How many s, p, d and f electrons does As⁺ have?

The arsenic ion As⁺ has 32 electrons and a fixed nucleus, with H = Σᵢ(−½∇ᵢ² − 33/rᵢ) + W (continuum, nonrelativistic, atomic units), where W sums 1/rᵢⱼ over 496 pairs. Let n count the electrons with orbital angular momentum l. Bound ⟨n⟩ in an exact ground state, of energy E.

Bounds are rounded outwards (lower ones down, upper ones up). The gap and percentages come from the printed numbers.

The Hartree–Fock determinant [Ar] 3d¹⁰ 4s² 4p² ³P gives E ≤ −2233.8. So for any number t, a lower bound L on H + tn gives, in the ground state, t⟨n⟩ ≥ L − E ≥ L + 2233.8. Smearing the 32 electrons to Gaussians of width s lowers their repulsion, and their difference from a screening charge (charges q shaped like exp(−r²/a²)) has a positive Coulomb energy. Dropping that square gives Onsager's inequality W ≥ Σᵢu(rᵢ) − D, with u(r) = maxₛ[Σq erf(r/√(a² + s²))/r − 1/(√(2π)s)] and D = ΣΣqq′/√(π(a² + a′²)). That leaves independent electrons, whose lowest levels we add up. At t = 0, (q, a) = (1.9, 0.048), (6.8, 0.15), (16.2, 0.48), (6.8, 1.3) gives D ≤ 937.82 (the unrounded sum of self-energies near 30.0, 123, 218, 14.2 and cross terms near 92.6, 72.0, 11.2, 247, 39.9, 89.7). At a few radii, with one term for each Gaussian and the smeared electron's self-energy last, adding the terms as rounded:

r | best s | u(r) | screened charge 33 − ru
0.03 | 0.034 | 34 + 49 + 38 + 6 − 12 = 115 | 29.6
0.1 | 0.056 | 18.0 + 42.4 + 37.3 + 5.9 − 7.1 = 96.5 | 23.4
0.3 | 0.12 | 6.3 + 22.1 + 32.9 + 5.8 − 3.3 = 63.8 | 13.9
1 | 0.38 | 1.90 + 6.80 + 15.86 + 4.78 − 1.05 = 28.29 | 4.7
3 | 1.3 | 0.63 + 2.26 + 5.39 + 2.22 − 0.31 = 10.19 | 2.4

Lower bounds on the filled levels of −½∇² − 33/r + u are 1s² −433.99, 2s² −56.14, 2p⁶ −50.95, 3s² −8.10, 3p⁶ −6.23, 3d¹⁰ −2.79, 4s² −1.20, 4p² −0.81, so E ≥ −1371.46 − 937.82 ≥ −2309.3. That gap, 75.5 or 3.4% of the upper bound's size, gets divided by t, so t can't be small, while a large t distorts the atom.

The term tn shifts every level of one l by t, so t > 0 bounds the count from below and t < 0 from above. Each time the screening is refitted and the levels are refilled. An l that the determinant leaves empty is only lowered. The table has the best t tried from a round series, and, if that gives information, a smaller and a larger one.

l | t | L | count
s | 30 | −2172.9 | ≥ 2.0
s | 70 | −2034.7 | ≥ 2.8
s | 150 | −1874.7 | ≥ 2.3
s | −7 | −2387.4 | ≤ 22.0
s | −15 | −2527.1 | ≤ 19.6
s | −30 | −2878.9 | ≤ 21.6
p | 20 | −2142.8 | ≥ 4.5
p | 50 | −1962.8 | ≥ 5.4
p | 100 | −1882.4 | ≥ 3.5
p | −7 | −2438.1 | ≤ 29.2
p | −15 | −2640.3 | ≤ 27.1
p | −30 | −3057.9 | ≤ 27.5
d | 1000 | −2258.1 | ≥ −0.1 (no information)
d | −20 | −2675.8 | ≤ 22.1
d | −50 | −3335.6 | ≤ 22.1
d | −100 | −4677.2 | ≤ 24.5
f | −5 | −2326.0 | ≤ 18.5
f | −10 | −2378.8 | ≤ 14.5
f | −20 | −2555.9 | ≤ 16.2

With the s levels lowered by 15, (q, a) = (2.2, 0.05), (7.4, 0.16), (10.4, 0.55), (9.8, 4.4) gives D ≤ 620.31 and, per electron, the lower bounds 1s² −463.62, 2s² −85.97, 2p⁶ −65.89, 3s² −34.44, 4s² −22.30, 5s² −18.25, 3p⁶ −17.64, 6s² −16.52, 7s² −15.76, 8s² −15.43, 9s² −15.28, 10s² −15.20, so H + tn ≥ −1906.72 − 620.31 ≥ −2527.1. Compared with t = 0, the filling has 2 more in 5s, 2 more in 6s, 2 more in 7s, 2 more in 8s, 2 more in 9s and 2 more in 10s, with 10 fewer in 3d and 2 fewer in 4p. Hence the s count is ≤ (−2527.1 + 2233.8)/(−15) ≤ 19.6.

With the p levels lowered by 15, (q, a) = (2.1, 0.05), (7.1, 0.15), (10.9, 0.52), (11.2, 2.1) gives D ≤ 720.37 and, per electron, the lower bounds 1s² −443.58, 2p⁶ −76.34, 2s² −66.55, 3p⁶ −28.78, 4p⁶ −18.57, 5p⁶ −15.93, 3s² −15.61, 6p² −15.36, so H + tn ≥ −1919.92 − 720.37 ≥ −2640.3. Compared with t = 0, the filling has 4 more in 4p, 6 more in 5p and 2 more in 6p, with 10 fewer in 3d and 2 fewer in 4s. Hence the p count is ≤ (−2640.3 + 2233.8)/(−15) ≤ 27.1.

With the f levels lowered by 10, (q, a) = (2, 0.048), (6.9, 0.15), (10.1, 0.5), (12.7, 1.6) gives D ≤ 742.15 and, per electron, the lower bounds 1s² −443.84, 2s² −66.01, 2p⁶ −60.96, 3s² −14.52, 3p⁶ −12.72, 4f¹⁴ −10.41, so H + tn ≥ −1636.56 − 742.15 ≥ −2378.8. Compared with t = 0, the filling has 14 more in 4f, with 10 fewer in 3d, 2 fewer in 4s and 2 fewer in 4p. Hence the f count is ≤ (−2378.8 + 2233.8)/(−10) ≤ 14.5.

Taking the best rows, and that each count lies between 0 and 32:

l | determinant | certified
s | 2 + 2 + 2 + 2 | 2.8 to 19.6
p | 6 + 6 + 2 | 5.4 to 27.1
d | 10 | 0.0 to 22.1
f | 0 | 0.0 to 14.5

The lower bounds account for 8.2 of the 32 electrons, or 26%. The table shows a positive mean count for s and p, and leaves that open for d and f.